The monomer–dimer gas on the Cairo pentagonal lattice with two types of bond

The infinite Cairo pentagonal lattice has sites A to F in each cell (r₁,r₂). With a bare letter meaning cell 0, the bonds of type 1 are the translates of A–B, A–E(0,−1), B–C(1,0), B–D, B–F(0,−1), C–E, D–E and E–F(−1,0); those of type 2 are the translates of A–C and D–F. Dimers cover bonds, no two sharing a site, with activity z on type 1 and 2z on type 2, where z = 2. Bound the pressure p = lim (ln Z)/N per site.

Bounds are rounded outwards (lower ones down, upper ones up). Gaps and percentages come from the printed numbers.

By Heilmann–Lieb the matching polynomial's roots are real, with squares x ≤ 4×3 = 12, as a path continues along bonds of total weight at most 3. So p is the mean of g(x) = ½ ln(1 + 2x), whose derivatives alternate in sign. By Godsil, ⟨xᵏ⟩ counts closed walks of length 2k on the tree of self-avoiding paths, each outward step weighted by its activity over z.

From A, C, D or F, the paths of 1, 2, … steps weigh 4, 10, 30, 78, 198, and the closed walks of 2, 4, … steps 4, 4² + 2×3 + 2×2 = 26, 4³ + 2×4×10 + 2×3² + 2×2² + 30 = 200, then 1678 and 14812.
From B or E, the paths of 1, 2, … steps weigh 4, 12, 28, 84, 212, and the closed walks of 2, 4, … steps 4, 4² + 4×3 = 28, 4³ + 2×4×12 + 4×3² + 28 = 224, then 1916 and 17088.
With four rings of 5 bonds per cell, of total weight 8, the mean first departs from that on the tree of all non-reversing paths at k = 5: 15584 − 10×8/6 = 46712/3.

For k = 0, 1, …, the moments mₖ = ⟨xᵏ⟩ begin 1, 4, 80/3, 208, 5272/3, 46712/3, 426992/3, 3989536/3. The means of (12 − x)xᵏ begin 8, 64/3, 112, 2216/3, 16552/3, 133552/3.

A Gauss, Radau or Lobatto rule replaces the spectrum by a few weighted nodes with the same moments up to order K, fixing none, one or both ends of x's range as nodes. The others are the roots of a polynomial that is orthogonal under the weight which vanishes at those ends. The rule integrates a Hermite interpolant of g, whose remainder has one sign, so rules with a node at 0 give lower bounds and the others upper bounds.
K = 1: Lobatto gives (2/3) g(0) + (1/3) g(12), so p ≥ 0.536.
   Gauss gives g(4), so p ≤ 1.099.
K = 2: Radau gives (2/5) g(0) + (3/5) g(20/3), so p ≥ 0.798.
   Radau gives (6/7) g(8/3) + (1/7) g(12) ≈ 0.791 + 0.230, so p ≤ 1.021.
K = 3: Lobatto gives (62/189) g(0) + 0.6020 g(21/4) + (17/243) g(12) ≈ 0 + 0.7351 + 0.1126, so p ≥ 0.847.
   Gauss, from the roots of 6x² − 57x + 68, gives 0.6119 g((57 − 7√33)/12) + 0.3881 g((57 + 7√33)/12) ≈ 0.4083 + 0.5521, so p ≤ 0.961.
K = 4: Radau, from the roots of 34x² − 417x + 1012, gives (188/759) g(0) + 0.4857 g(3.332) + 0.2666 g(8.933) ≈ 0 + 0.4946 + 0.3916, so p ≥ 0.886.
   Radau, from the roots of 62x² − 495x + 452, gives 0.53003 g(1.052) + 0.43354 g(6.932) + (47/1290) g(12) ≈ 0.300 + 0.585 + 0.059, so p ≤ 0.944.
K = 5: Lobatto, from the roots of 452x² − 4918x + 10169, gives 0.22174 g(0) + 0.44633 g(2.776) + 0.31374 g(8.105) + 0.018191 g(12) ≈ 0 + 0.4195 + 0.4464 + 0.0293, so p ≥ 0.895.
   Gauss, from the roots of 376x³ − 5550x² + 20107x − 10636, gives 0.40821 g(0.63572) + 0.3905 g(4.743) + 0.2013 g(9.382) ≈ 0.1675 + 0.4588 + 0.3003, so p ≤ 0.927.
K = 6: Radau, from the roots of 2659x³ − 46761x² + 234331x − 298822, gives 0.1853 g(0) + 0.3579 g(1.950) + 0.3004 g(5.952) + 0.1564 g(9.684) ≈ 0 + 0.284 + 0.384 + 0.236, so p ≥ 0.904.
   Radau, from the roots of 10147x³ − 136077x² + 433249x − 187159, gives 0.3673 g(0.5108) + 0.3800 g(4.106) + 0.2433 g(8.794) + 0.009385 g(12) ≈ 0.1293 + 0.4219 + 0.3555 + 0.0151, so p ≤ 0.922.

Gaps are relative to the last row's midpoint, p ≈ 0.912, and some odd K are skipped.
K | p ≥ | p ≤ | gap/p
6 | 0.904 | 0.922 | 2.0%
7 | 0.906 | 0.917 | 1.2%
8 | 0.9095 | 0.9154 | 0.65%
10 | 0.9114 | 0.9135 | 0.23%
12 | 0.91199 | 0.91272 | 0.080%
14 | 0.91219 | 0.91246 | 0.030%
16 | 0.912268 | 0.912366 | 0.011%
These rules and 16 exact moments took 0.2 s. The Mayer series begins 4 − 80/3 + 832/3 − 10544/3 ≈ −3260, with growing terms. Over a range of z, K = 8 gives:
z | p ≥ | p ≤
1/2 | 0.46743 | 0.46758
1 | 0.6717 | 0.6730
2 | 0.9095 | 0.9154
4 | 1.171 | 1.190
8 | 1.448 | 1.490
20 | 1.827 | 1.914

The covered share of the sites is ρ = ⟨zx/(1 + zx)⟩. Its derivatives in x alternate too, and the rules without the top node are Padé approximants. These are the first few.
ρ ≤ 4z/(1 + 4z) ≤ 0.8889
ρ ≥ 12z/(3 + 20z) ≥ 0.5581
ρ ≤ (24z + 68z²)/(6 + 57z + 68z²) ≤ 0.8164
ρ ≥ (408z + 2284z²)/(102 + 1251z + 3036z²) ≥ 0.6748
ρ ≤ (4512z + 36520z² + 31908z³)/(1128 + 16650z + 60321z² + 31908z³) ≤ 0.7729
K = 16 gives 0.73595 ≤ ρ ≤ 0.73667. The Bethe approximation, which ignores rings, gives p ≈ 0.91316, and that lies 0.087% of p above the upper bound.